Moment hierarchy for a compass-type model on a bond-depleted face-centred cubic lattice, K = (1, 1)

Spins 1/2 with Pauli matrices σ = (X, Y, Z) sit on an infinite face-centred cubic lattice with 1/4 of its bonds removed. Its 3D cell has two sites (A, B), and B(0,−1,0) is B shifted by (0,−1,0) cells. Each cell's nine bonds form two symmetry classes:
class 1, K₁ = 1: x-bonds A–B, A–B(0,−1,0), A–B(1,−1,0); y-bonds A–B(0,0,−1), A–B(−1,0,−1), A–B(0,−1,−1) (making a connected net)
class 2, K₂ = 1: z-bonds A–A(1,0,0), A–A(0,1,0), A–A(1,−1,0) (making sheets)
H = Σ K σᵞᵢσᵞⱼ counts each bond once. Here γ is the bond's own axis. Bound the ground-state energy per site, e.

Bounds and proved ranges are rounded outwards (lower ends down, upper ends up). Gaps and percentages come from the printed numbers.

Let k₁, k₂ be the means of ⟨σᵞσᵞ⟩ over each class. Then e = 3k₁ + 1.5 k₂. A symmetry that permutes the bonds' axes permutes X, Y and Z with them, by a rotation that includes time reversal if the permutation is odd. Squares give a first bound. Products are symmetrized, so that anticommuting strings cancel, and a string outside H is bounded by ±1.
Call A site 0 and B, B(0,−1,0), B(1,−1,0), B(0,0,−1), B(−1,0,−1), B(0,−1,−1), A(1,0,0), A(−1,0,0), A(0,1,0), A(0,−1,0), A(1,−1,0), A(−1,1,0) sites 1 to 12, with T₁ = X₀X₁+X₀X₂+X₀X₃+Y₀Y₄+Y₀Y₅+Y₀Y₆ and T₂ = Z₀Z₇+Z₀Z₈+Z₀Z₉+Z₀Z₁₀+Z₀Z₁₁+Z₀Z₁₂. For V = 4.71 + T₁ + 0.46 T₂,
  0 ≤ V² = 22.1841 + 9.42 T₁ + 4.3332 T₂ + T₁² + 0.92 T₁T₂ + 0.2116 T₂².
On average T₁ = 6k₁, T₂ = 6k₂, T₁² ≤ 18, T₁T₂ = 0 and T₂² ≤ 24 + 12k₂, so 56.52 k₁ + 28.5384 k₂ ≥ −45.2625.
Multiplying by 0.05256 gives e ≥ −2.379 + R, with the remainder R = 0.02931 k₁ + 0.00003 k₂ (rounded away from zero). Since k₁ ≥ −1 and k₂ ≥ −1, R ≥ −0.02934. So e ≥ −2.4084.

Any state bounds e from above. These repeat a unit along the given cell vectors, perhaps with commuting or disjoint gates on top, so that interval arithmetic can evaluate them on the infinite lattice.
optimized unit | repeated by | e ≤
two unentangled spins | (1,0,0) (0,1,0) (0,0,1) | −1.5 + 10⁻⁶
two spins with 9 commuting gates exp(−iθSᶻSᶻ), one a bond, in local axes | (1,0,0) (0,1,0) (0,0,1) | −1.7224
one 16-site cluster | (2,−1,1) (1,2,0) (1,−1,−1) | −1.6301
one 16-site cluster joined by four 4-site gates | (2,−1,1) (1,2,0) (1,−1,−1) | −1.6820

The matrix ⟨P†Q⟩ over any list of operators is positive semidefinite in every state. A ground state averaged over symmetries keeps its energy, so entries can be equated under translations and 12 point operations, and many vanish or coincide by spin symmetries and time reversal. Optimizing over the remaining entries, or moments, is a semidefinite program, whose dual certificate is verified in interval arithmetic. Lists are centred on A and B, with 1 included, and reach is the sum of an operator's sites' distances from the centre, in bonds. For example, with A, B, B(0,0,−1), A(1,0,0) as sites 0 to 3, the matrix's real part includes
P \ Q | X₀ | X₁ | iY₀Z₃ | iZ₀Y₂
X₀ | 1 | k₁ | −k₂ | k₁
X₁ | k₁ | 1 | 0 | 0
iY₀Z₃ | −k₂ | 0 | 1 | 0
iZ₀Y₂ | k₁ | 0 | 0 | 1

rung | operators added (how many at each centre) | moments | e ≥ | relative gap to −1.7224 | uncertified k₁, k₂ | seconds
1 | X, Y, Z to reach 1 (39+21); H's own bond strings to reach 1 (12+6) | 11 | −2.3155 | 34% | −0.66, −0.22 | <0.1
2 | X, Y, Z to reach 3 (441+387); H's own bond strings to reach 4 (168+126) | 456 | −2.3155 | 34% | −0.66, −0.22 | 0.5
3 | other Pauli strings on bonds to reach 2 (240+96) | 780 | −1.8578 | 7.9% | −0.53, −0.17 | 1
4 | other Pauli strings on bonds to reach 3 (720+528); products of spins two steps apart to reach 2 (810+405) | 4157 | −1.8029 | 4.7% | −0.53, −0.14 | 16

Starting from rung 3's −1.8578, each group of operators is either dropped or extended by one shell, and the extensions' gains were used to choose rung 4:
operators | e ≥ if dropped | next reach (how many) | moments | e ≥ if extended
X, Y, Z | −2.0724 | not run | – | –
H's own bond strings | −1.8578 | 5 (348+276) | 1397 | −1.8578
other Pauli strings on bonds | −2.3155 | 3 (720+528) | 1412 | −1.8525
products of spins two steps apart | absent | 2 (810+405) | 2866 | −1.8069
Dropping other Pauli strings on bonds costs most, 0.4577 or 338% of that rung's gap. Of the extensions that were run, that of products of spins two steps apart gains most, 0.0509 or 38% of that rung's gap.

Rung 4 raises the −2.4084 worked out above to −1.8029, with a separate certificate that isn't printed. So −1.8029 ≤ e ≤ −1.7224, which is 0.2224 to 0.3029 below the unentangled state's −1.5. Diagonalizing 14 sites with periods (2,0,1) (1,−1,−1) (1,−2,1) gives an uncertified −1.7586. Minimizing and maximizing a mean under rung 3 and e ≤ −1.7224 bounds it too.
symmetry-averaged mean | rung 4, uncertified | best trial state | proved range
k₁ | −0.530 | −0.523 | −0.566 to −0.408
k₂ | −0.142 | −0.102 | −0.332 to −0.018

At other values of K₂, rung 3 and a state with commuting gates, its repeating unit and angles chosen afresh for each row, give these bounds, beside the rung's uncertified means:
K₂ | e ≥ | e ≤ | relative gap | k₁ | k₂
0.25 | −1.7197 | −1.6358 | 5.1% | −0.56 | −0.08
0.5 | −1.7546 | −1.6573 | 5.9% | −0.56 | −0.11
0.75 | −1.8004 | −1.6867 | 6.7% | −0.55 | −0.14
1.25 | −1.9283 | −1.7629 | 9.4% | −0.51 | −0.21
1.5 | −2.0141 | −1.8075 | 11% | −0.48 | −0.25
2 | −2.2310 | −1.9387 | 15% | −0.42 | −0.32